Partition function of an Ising antiferromagnet on the complete bipartite graph K(3,4)

Spins σ = ±1 on sites a to g have H = −ΣJσσ′ over 12 bonds.
J = −1: ad, ae, af, ag, bd, be, bf, bg, cd, ce, cf, cg
Bound ln Z at kT = 2.

Bounds are rounded outwards (lower ones down, upper ones up), and the gaps between them come from the printed numbers.

As a trial state, keep only the tree af, bd, cd, ce, cf, cg. Correlations multiply along it, with t = tanh(1/2) = 0.4621, so the other bonds' J⟨σσ⟩ are: ad via fc, t³; ae via fc, t³; ag via fc, t³; be via dc, t³; bf via dc, t³; bg via dc, t³. Gibbs–Bogoliubov adds (6t³)/T to 7 ln 2 + 6 ln cosh(1/2), so ln Z ≥ 5.868. Retuning the tree's correlations gives 6.854, with cf moving most, to −0.98.

If a random tree contains each bond with probability ρ, then H is the mean of tree models with couplings J/ρ, and convexity bounds ln Z from above. With the two trees
af, ag, bd, be, bf, cd
ad, ae, bg, ce, cf, cg
equally likely, ln Z ≤ 7 ln 2 + 6 ln cosh(1) ≤ 7.455. Over all 432 spanning trees, ρ is the effective resistance: 1/2 on every bond. That gives 7.455.

Any n sites can hold Σρ ≤ n − 1, and within that limit the best ρ evens out |J|/ρ. The densest part is the whole graph, with Σ|J| = 12 for six tree bonds. So ln Z ≤ 7 ln 2 + 6 ln cosh(1) ≤ 7.455, whatever the signs.

Splitting Z by the relative signs of some spins merges them into one, which feels the sum of their fields. Each line bounds one branch's ln Z with its own best ρ, after any constant ΣJσσ′/T among the merged spins.
a = b: field −2d − 2e − 2f − 2g; 6 ln 2 + 5 ln cosh(6/5) ≤ 7.128
a = −b: field 0; 6 ln 2 + 4 ln cosh(1/2) ≤ 4.640
a = b = c: field −3d − 3e − 3f − 3g; 5 ln 2 + 4 ln cosh(3/2) ≤ 6.8875
a = b = −c: field −d − e − f − g; 5 ln 2 + 4 ln cosh(1/2) ≤ 3.9462
a = −b = c: field −d − e − f − g; 5 ln 2 + 4 ln cosh(1/2) ≤ 3.9462
a = −b = −c: field d + e + f + g; 5 ln 2 + 4 ln cosh(1/2) ≤ 3.9462
The table sums Z over the branches, giving each its own retuned tree for the lower bound. The spins are picked greedily for the upper bound, in an untimed search. Gaps are relative to ln Z − 7 ln 2, which by enumeration is 2.183.
spins merged | ln Z ≥ | ln Z ≤ | gap | time
ab | 7.012 | 7.208 | 9.0% | 0.03 s
abc | 7.034 | 7.035 | 0.046% | <0.01 s

Of 18 rings of 4 bonds, none is frustrated. Enumeration gives the levels −12 (×2), −6 (×8), −4 (×6), −2 (×24), … and ln Z = 7.035. Bethe's choice ρ = 1 gives 6.293, which the bounds already show to be too low. At other temperatures, without branching, ln Z is bounded as follows.
T | tree ≥ | exact | reweighted ≤
8 | 4.90 | 4.95 | 5.04
4 | 5.07 | 5.29 | 5.58
1 | 12.70 | 12.70 | 12.81
1/2 | 24.69 | 24.69 | 24.70